A lower bound worked in full for dichloroacetylene (ClCCCl), (4e, 4o)

The model geometry is linear, with these bond lengths in Å: C1–Cl1, C2–Cl2 1.63; C1–C2 1.20. H is the Coulomb Hamiltonian of 4 electrons in the 4 natural orbitals of a ¹Ag CASSCF/cc-pVDZ solution, with 21 inner orbitals (7 ag, 2 b₂g, 2 b₃g, 6 b₁u, 2 b₂u, 2 b₃u) kept full.

Orbitals (D2h labels; main atomic weights):
1 (b₂u), 2 (b₃u): π(C1–C2); C 2p 98%
3 (b₂g), 4 (b₃g): π*(C1–C2); C 2p 93%

With E_pq = Σ_σ a†_pσ a_qσ, and leaving out the constant energy of the nuclei and inner orbitals, H = Σ h_pq E_pq + ½ Σ (pq|rs)(E_pq E_rs − δ_qr E_ps). The integrals below, rounded to whole millihartrees (mEh), define this finite model, whose lower bounds say nothing about the continuum. Those not related to them by permutation symmetry are zero.
h₁₁ = −1803, h₂₂ = −1803, h₃₃ = −1425, h₄₄ = −1425
(11|11) = 489, (22|22) = 489, (33|33) = 526, (44|44) = 526, (11|22) = 449, (11|33) = 457, (11|44) = 493, (22|33) = 493, (22|44) = 457, (33|44) = 485
(12|12) = 20, (13|13) = 14, (14|14) = 141, (23|23) = 141, (24|24) = 14, (34|34) = 21
(12|34) = 18, (13|24) = 14, (14|23) = 113

Enclose its lowest singlet energy E by a trial state and a certificate short enough to check.

Energy bounds are rounded outwards (lower ones down, upper ones up), and floors on eigenvalues and the certificate's constant are rounded down. Gaps come from the printed energies.

The determinant Φ with occupations |2200⟩ has E₀ = 2h₁₁ + 2h₂₂ + (11|11) + (22|22) + 4(11|22) − 2(12|12) = −4478. These orthogonal functions have its spin:
E₃₂E₄₁Φ, with squared norm 4 and coupling to Φ −2(13|24) + 4(14|23) = 424
E₃₂²Φ/2, with coupling to Φ (23|23) = 141, lies −2h₂₂ + 2h₃₃ − (22|22) + (33|33) − 4(11|22) + 4(11|33) + 2(12|12) − 2(13|13) = 837 above it
E₄₁²Φ/2, with coupling to Φ (14|14) = 141
E₃₁²E₄₂²Φ/4, with coupling to Φ 0
On Φ and these, H − E₀ has the lower triangle [0; 424, 4414; 141, 416, 837; 141, 416, 0, 837; 0, 424, 141, 141, 1728]. The coefficients 1, −0.07, −0.13, −0.13, 0.04 give E ≤ −4478 − 70.1608/1.055 ≤ −4544.50. Full CI, which is numerically exact, gives E ≤ −4546.397, so the correlation energy E₀ − E is 68.397 mEh.

On 4 electrons, H is a sum over pairs of K = (h + h′)/3 + v, where h and h′ act on the pair's two electrons and v is their repulsion. A singlet has on average 3 singlet and 3 triplet pairs. Each costs at least K's lowest eigenvalue for its spin (the D condition). The normalized pair 11 has 2×(−1803)/3 + 489 = −713.0, and 12 has (−1803 − 1803)/3 + 449 ± 20. Here are K's blocks, as rounded lower triangles, each with a floor on its eigenvalues that was proved by exact elimination.
Singlet 11, 22, 33, 44: [−713.0; 20.0, −713.0; 14.0, 141.0, −424.0; 141.0, 14.0, 21.0, −424.0] ≥ −781.1
Singlet 12, 34: [−733.0; 127.0, −444.0] ≥ −780.9
Singlet 13, 24: [−605.0; 131.0, −605.0] ≥ −736.0
Singlet 14, 23: [−442.0; 32.0, −442.0] ≥ −474.0
Triplet 12, 34: [−773.0; −99.0, −486.0] ≥ −803.9
Triplet 13, 24: [−633.0; −95.0, −633.0] ≥ −728.0
Triplet 14, 23: [−724.0; 4.0, −724.0] ≥ −728.0
So E ≥ −3×781.1 − 3×803.9 = −4755.0, a gap of 305% of the correlation energy.

Holes give the Q condition. The full shell has the Fock elements F₁₁ = −1803 + 489 + 2×449 − 20 + 2×457 − 14 + 2×493 − 141 = 1309, F₂₂ = −1803 + 489 + 2×449 − 20 + 2×493 − 141 + 2×457 − 14 = 1309, F₃₃ = −1425 + 526 + 2×457 − 14 + 2×493 − 141 + 2×485 − 21 = 1795 and F₄₄ = −1425 + 526 + 2×493 − 141 + 2×457 − 14 + 2×485 − 21 = 1795, and the energy tr(h + F) = −248. Its 4 holes have −F for h and the same repulsion, and form 3 singlet and 3 triplet pairs.
Singlet 11, 22, 33, 44: [−383.7; 20.0, −383.7; 14.0, 141.0, −670.7; 141.0, 14.0, 21.0, −670.7] ≥ −739.8
Singlet 12, 34: [−403.7; 127.0, −690.7] ≥ −738.9
Singlet 13, 24: [−563.7; 131.0, −563.7] ≥ −694.7
Singlet 14, 23: [−400.7; 32.0, −400.7] ≥ −432.7
Triplet 12, 34: [−443.7; −99.0, −732.7] ≥ −763.4
Triplet 13, 24: [−591.7; −95.0, −591.7] ≥ −686.7
Triplet 14, 23: [−682.7; 4.0, −682.7] ≥ −686.7
So E ≥ −248 − 3×739.8 − 3×763.4 = −4757.6, a gap of 309%.

Subtracting squares first does better. Let γ_pq = ⟨E_pq⟩ and Γ_pq,rs = Σ_στ ⟨a†_pσ a†_qτ a_sτ a_rσ⟩ = Γ_qp,sr = Γ_rs,pq in a real state, so that ⟨H⟩ = Σ h_pq γ_pq + ½ Σ (pr|qs) Γ_pq,rs. ‖B‖² is ⟨B†B⟩ summed over any spin components, P†_pq = a†_p↑a†_q↓ + a†_q↑a†_p↓ (one term if p = q), and σ_pq = a†_p σ a_q with Pauli's matrices.
s₁ = ‖E₁₄ + E₂₃ + 0.28E₃₂ + 0.28E₄₁‖² = 0.0784γ₁₁ + 0.0784γ₂₂ + γ₃₃ + γ₄₄ + 1.0784Γ₁₄,₄₁ + 1.0784Γ₂₃,₃₂ + 0.56Γ₁₁,₄₄ + 1.12Γ₁₂,₄₃ + 2.1568Γ₁₃,₄₂ + 0.56Γ₂₂,₃₃
s₂ = ‖P†₁₁ + P†₂₂ + 0.15P†₃₃ + 0.15P†₄₄‖² = 2.045 − γ₁₁ − γ₂₂ − 0.0225γ₃₃ − 0.0225γ₄₄ + 0.5Γ₁₁,₁₁ + 0.5Γ₂₂,₂₂ + 0.01125Γ₃₃,₃₃ + 0.01125Γ₄₄,₄₄ + Γ₁₁,₂₂ + 0.15Γ₁₁,₃₃ + 0.15Γ₁₁,₄₄ + 0.15Γ₂₂,₃₃ + 0.15Γ₂₂,₄₄ + 0.0225Γ₃₃,₄₄
s₃ = ‖E₁₃ + E₂₄‖² = γ₃₃ + γ₄₄ + Γ₁₃,₃₁ + Γ₂₄,₄₂ + 2Γ₁₄,₃₂
s₄ = ‖σ₁₄ + σ₂₃ − 0.18σ₃₂ − 0.18σ₄₁‖² = 0.0972γ₁₁ + 0.0972γ₂₂ + 3γ₃₃ + 3γ₄₄ − 2.0648Γ₁₄,₁₄ − 1.0324Γ₁₄,₄₁ − 2.0648Γ₂₃,₂₃ − 1.0324Γ₂₃,₃₂ + 1.08Γ₁₁,₄₄ + 1.44Γ₁₂,₃₄ + 0.72Γ₁₂,₄₃ − 4.1296Γ₁₃,₂₄ − 2.0648Γ₁₃,₄₂ + 1.08Γ₂₂,₃₃
s₅ = ‖E₁₄ − E₂₃ + 0.02E₃₂ − 0.02E₄₁‖² = 0.0004γ₁₁ + 0.0004γ₂₂ + γ₃₃ + γ₄₄ + 1.0004Γ₁₄,₄₁ + 1.0004Γ₂₃,₃₂ − 0.04Γ₁₁,₄₄ + 0.08Γ₁₂,₄₃ − 2.0008Γ₁₃,₄₂ − 0.04Γ₂₂,₃₃
s₆ = ‖E₁₂ − E₂₁ + 0.84E₄₃ − 0.84E₃₄‖² = γ₁₁ + γ₂₂ + 0.7056γ₃₃ + 0.7056γ₄₄ + 2Γ₁₂,₂₁ + 1.4112Γ₃₄,₄₃ − 2Γ₁₁,₂₂ + 3.36Γ₁₃,₂₄ − 3.36Γ₁₄,₂₃ − 1.4112Γ₃₃,₄₄
s₇ = ‖E₁₂ + E₂₁ + 0.87E₃₄ + 0.87E₄₃‖² = γ₁₁ + γ₂₂ + 0.7569γ₃₃ + 0.7569γ₄₄ + 2Γ₁₂,₂₁ + 1.5138Γ₃₄,₄₃ + 2Γ₁₁,₂₂ + 3.48Γ₁₃,₂₄ + 3.48Γ₁₄,₂₃ + 1.5138Γ₃₃,₄₄
s₈ = ‖P†₂₂ − P†₁₁ + 0.12P†₃₃ − 0.12P†₄₄‖² = 2.0288 − γ₁₁ − γ₂₂ − 0.0144γ₃₃ − 0.0144γ₄₄ + 0.5Γ₁₁,₁₁ + 0.5Γ₂₂,₂₂ + 0.0072Γ₃₃,₃₃ + 0.0072Γ₄₄,₄₄ − Γ₁₁,₂₂ − 0.12Γ₁₁,₃₃ + 0.12Γ₁₁,₄₄ + 0.12Γ₂₂,₃₃ − 0.12Γ₂₂,₄₄ − 0.0144Γ₃₃,₄₄

In ⟨H⟩ − 181.8s₁ − 63s₂ − 53.7s₃ − 15.7s₄ − 65.6s₅ − 22s₆ − 7s₇ − 14s₈, these coefficients change:
constant: −2.045×63 − 2.0288×14 ≥ −157.24
γ₁₁: −1803 − 0.0784×181.8 + 63 − 0.0972×15.7 − 0.0004×65.6 − 22 − 7 + 14 ≈ −1770.81
γ₂₂: −1803 − 0.0784×181.8 + 63 − 0.0972×15.7 − 0.0004×65.6 − 22 − 7 + 14 ≈ −1770.81
γ₃₃: −1425 − 181.8 + 0.0225×63 − 53.7 − 3×15.7 − 65.6 − 0.7056×22 − 0.7569×7 + 0.0144×14 ≈ −1792.4
γ₄₄: −1425 − 181.8 + 0.0225×63 − 53.7 − 3×15.7 − 65.6 − 0.7056×22 − 0.7569×7 + 0.0144×14 ≈ −1792.4
Γ₁₁,₁₁: 244.5 − 0.5×63 − 0.5×14 = 206
Γ₁₂,₂₁: 20 − 2×22 − 2×7 = −38
Γ₁₃,₃₁: 14 − 53.7 = −39.7
Γ₁₄,₁₄: 493 + 2.0648×15.7 ≈ 525.42
Γ₁₄,₄₁: 141 − 1.0784×181.8 + 1.0324×15.7 − 1.0004×65.6 ≈ −104.47
Γ₂₂,₂₂: 244.5 − 0.5×63 − 0.5×14 = 206
Γ₂₃,₂₃: 493 + 2.0648×15.7 ≈ 525.42
Γ₂₃,₃₂: 141 − 1.0784×181.8 + 1.0324×15.7 − 1.0004×65.6 ≈ −104.47
Γ₂₄,₄₂: 14 − 53.7 = −39.7
Γ₃₃,₃₃: 263 − 0.01125×63 − 0.0072×14 ≈ 262.19
Γ₃₄,₄₃: 21 − 1.4112×22 − 1.5138×7 ≈ −20.64
Γ₄₄,₄₄: 263 − 0.01125×63 − 0.0072×14 ≈ 262.19
Γ₁₁,₂₂: 20 − 63 + 2×22 − 2×7 + 14 = 1
Γ₁₁,₃₃: 14 − 0.15×63 + 0.12×14 = 6.23
Γ₁₁,₄₄: 141 − 0.56×181.8 − 0.15×63 − 1.08×15.7 + 0.04×65.6 − 0.12×14 = 13.73
Γ₁₂,₃₄: 28 − 1.44×15.7 ≈ 5.39
Γ₁₂,₄₃: 226 − 1.12×181.8 − 0.72×15.7 − 0.08×65.6 ≈ 5.83
Γ₁₃,₂₄: 36 + 4.1296×15.7 − 3.36×22 − 3.48×7 ≈ 2.55
Γ₁₃,₄₂: 226 − 2.1568×181.8 + 2.0648×15.7 + 2.0008×65.6 ≈ −2.44
Γ₁₄,₂₃: 36 + 3.36×22 − 3.48×7 = 85.56
Γ₁₄,₃₂: 28 − 2×53.7 = −79.4
Γ₂₂,₃₃: 141 − 0.56×181.8 − 0.15×63 − 1.08×15.7 + 0.04×65.6 − 0.12×14 = 13.73
Γ₂₂,₄₄: 14 − 0.15×63 + 0.12×14 = 6.23
Γ₃₃,₄₄: 21 − 0.0225×63 + 1.4112×22 − 1.5138×7 + 0.0144×14 ≈ 40.23
Sharing each, unrounded, among its equal moments gives new integrals, and a new K.
Singlet 11, 22, 33, 44: [−768.54; 1.00, −768.54; 6.23, 13.73, −670.55; 13.73, 6.23, 40.23, −670.55] ≥ −770.49
Singlet 12, 34: [−769.54; 5.61, −730.58] ≥ −770.34
Singlet 13, 24: [−770.44; 0.06, −770.44] ≥ −770.50
Singlet 14, 23: [−766.79; 3.08, −766.79] ≥ −769.87
Triplet 12, 34: [−693.54; −0.22, −689.29] ≥ −693.56
Triplet 13, 24: [−691.04; 2.50, −691.04] ≥ −693.54
Triplet 14, 23: [−557.85; 82.48, −557.85] ≥ −640.33
So E ≥ −157.24 − 3×770.50 − 3×693.56 = −4549.42, a gap of 4.4%, and with the short trial state −4549.42 ≤ E ≤ −4544.50.

What each square buys, with the weights optimized afresh each time:
square | E ≥ with those up to it | E ≥ with all but it
s₁ | −4587.7 | −4733.3
s₂ | −4558.9 | −4582.7
s₃ | −4557.6 | −4555.0
s₄ | −4555.6 | −4554.8
s₅ | −4553.9 | −4555.5
s₆ | −4551.5 | −4553.4
s₇ | −4550.2 | −4551.5
s₈ | −4549.1 | −4550.2

A semidefinite program over all squares of aa, a†a† and a†a (DQG) certifies −4548.45 (a gap of 3.0%, in 0.04 s). Adding T1 and T2′, the sums of two squares of cubic operators whose three-electron terms cancel, gives −4546.989 (a gap of 0.87%, in 0.1 s).